Density-matrix conditions for a 10-site piece of the triangular lattice in the extended Hubbard model

The sites, with one orbital each, lie on a triangular grid:

           1
 2   3   4   5   6   7
   8           9  10

The 14 nearest-neighbour bonds are 2–3–4–5–6–7, 9–10, 1–4, 1–5, 2–8, 3–8, 5–9, 6–9, 6–10 and 7–10. The Hamiltonian is H = −t Σ hᵢⱼ + U Σ nᵢ↑nᵢ↓ + V Σ (nᵢ − 1)(nⱼ − 1), where hᵢⱼ = Σσ (c†ᵢσ cⱼσ + h.c.) hops along a bond. Here t = 1, U = 12 and V = 1.5 on the bonds, so energies are in units of t.

We bound E₀, the lowest energy of this finite lattice model with 12 electrons and any spin, by minimizing ⟨H⟩ under conditions that every two-electron density matrix obeys. The dual solutions are verified in interval arithmetic.

Bounds are rounded outwards (lower ones down, upper ones up, after a tiny safety margin that can shift even round values). Gaps, gains and their percentages come from the printed numbers.

The one-electron levels are −3.119, −2.275, −1.629, −0.222, 0.457, 0.716, 1, 1.525, 1.608 and 1.939, so 12 free electrons close a shell below a gap of 0.284. The best determinant found, with Sᶻ = 3, gives E₀ ≤ 18.431 and a Lanczos vector of spin 1 over 44,100 determinants gives E₀ ≤ 17.606, a correlation energy of 0.825.

Averaged over spin rotations and the symmetry (2↔8), the one- and two-electron density matrices have 1883 distinct entries, which fix ⟨H⟩ and are tied by ⟨Σnᵢ⟩ = 12 and ⟨c†c(Σnᵢ − 12)⟩ = 0. Condition D asks for ⟨A†A⟩ ≥ 0 for every combination A of products cc, which gives blocks of 55 singlet and 45 triplet pairs. Alone, it lets all 66 electron pairs take the ground state of two electrons with the one-body terms divided by 11, after the products of charges are expanded. That energy is at least −1.2966 for a singlet and −1.2966 for a triplet, so E₀ ≥ 21 + 66×(−1.2966) = −64.5756. This puts 6.58 electrons in one orbital.

Q does the same for c†c†, and G for c†c less a constant, with 100 charge and 100 spin operators. T1 and T2 ask for ⟨A†A + AA†⟩ ≥ 0 with A made of ccc or of c†cc, in which three-electron terms cancel. Here their terms lie on at most two sites or on one of the 18 connected triples. Symmetry splits the blocks further.

conditions | largest block | seconds | E₀ ≥ | gap/correlation energy
DQ | 46 | 3.0 | 5.824 | 1428%
DG | 82 | 4.9 | 11.712 | 714%
DQG | 82 | 4.2 | 16.036 | 190%
DQG + T1 | 106 | 7.0 | 16.683 | 112%
DQG + T2 terms within a bond | 84 | 5.9 | 16.321 | 156%
DQG + T2 terms on any two sites | 228 | 9.6 | 16.625 | 119%
DQG + T1 + T2 | 327 | 21 | 17.044 | 68%

The optima found violate the missing conditions by these lowest eigenvalues, for A with a unit vector of coefficients over distinct products of spin orbitals.

optimum | Q (singlet, triplet) | G (charge, spin) | T1 (spin ½, 3/2) | T2 (spin ½, 3/2)
D | −4.8, −4.8 | −29, −33 | −4.7, −2.1 | −21, −21
DQ | imposed | −2.9, −0.75 | −0.50, −0.46 | −2.6, −0.50
DG | −0.23, −0.063 | imposed | −0.15, −0.019 | −0.25, −0.14
DQG | imposed | imposed | −0.083, −0.010 | −0.13, −0.048
DQG + T1 | imposed | imposed | imposed | −0.056, −0.047

A most violated T2 operator at the DQG optimum has 4%, 74% and 22% of its weight on one, two and three sites. Of the 1.008 that T1 and T2 gain together, T1 alone brings 64% and T2 within bonds 28%. Taking one block out of DQG lowers its unrounded bound by 10.177 for G's charge block, 4.186 for Q's singlets, 0.189 for G's spin block, 0.155 for D's singlets and 0.109 for Q's triplets, and by under 0.001 for D's triplets. Some of the uncertified optimal moments compare with the symmetry-averaged trial state's as follows.

moment | DQ | DQG | all five | trial state
⟨n₁⟩ | 1.116 | 1.182 | 1.164 | 1.090
⟨n₂⟩ | 1.383 | 1.211 | 1.236 | 1.259
⟨n₃⟩ | 1.191 | 1.227 | 1.249 | 1.275
⟨n₄⟩ | 1.071 | 1.209 | 1.195 | 1.169
⟨n₅⟩ | 1.082 | 1.205 | 1.194 | 1.182
⟨n₁↑n₁↓⟩ | 0.116 | 0.185 | 0.171 | 0.098
⟨n₂↑n₂↓⟩ | 0.383 | 0.214 | 0.240 | 0.260
⟨n₃↑n₃↓⟩ | 0.191 | 0.237 | 0.269 | 0.297
⟨n₄↑n₄↓⟩ | 0.071 | 0.218 | 0.213 | 0.185
⟨n₅↑n₅↓⟩ | 0.082 | 0.217 | 0.218 | 0.204
⟨h₁₄⟩ | 0.168 | 0.634 | 0.537 | 0.421
⟨h₁₅⟩ | 0.193 | 0.610 | 0.580 | 0.465
⟨h₂₃⟩ | 0.536 | 0.607 | 0.627 | 0.671
⟨h₂₈⟩ | 0.766 | 0.639 | 0.575 | 0.517
⟨h₃₄⟩ | 0.160 | 0.748 | 0.795 | 0.791
⟨S₁·S₄⟩ | −0.00005 | −0.134 | −0.087 | −0.112
⟨S₁·S₅⟩ | 0.000 | −0.128 | −0.132 | −0.152
⟨S₂·S₃⟩ | −0.0001 | −0.035 | −0.054 | −0.031
⟨S₂·S₈⟩ | 0.00009 | −0.100 | −0.003 | 0.119
natural occupation 5 | 1.000 | 1.308 | 1.325 | 1.357
natural occupation 6 | 1.000 | 1.163 | 1.086 | 1.002
natural occupation 7 | 1.000 | 0.891 | 0.948 | 1.000
natural occupation 8 | 1.000 | 0.604 | 0.611 | 0.593

As the electron number N varies, the first three rungs give these lower bounds.

N | best determinant | trial spin | E₀ ≤ | DQ | DG | DQG | last gap/correlation energy
8 | −5.240 | 0 | −7.512 | −16.840 | −9.122 | −9.003 | 66%
9 | −3.836 | 1/2 | −5.458 | −19.025 | −7.441 | −7.306 | 114%
10 | −1.902 | 0 | −2.756 | −21.001 | −3.668 | −3.524 | 90%
11 | 8.077 | 1/2 | 7.071 | −7.745 | 3.107 | 5.135 | 192%
12 | 18.431 | 1 | 17.606 | 5.824 | 11.712 | 16.036 | 190%
13 | 29.342 | 1/2 | 28.961 | 19.935 | 22.002 | 28.219 | 195%
14 | 42.179 | 1 | 41.969 | 35.510 | 33.958 | 41.554 | 198%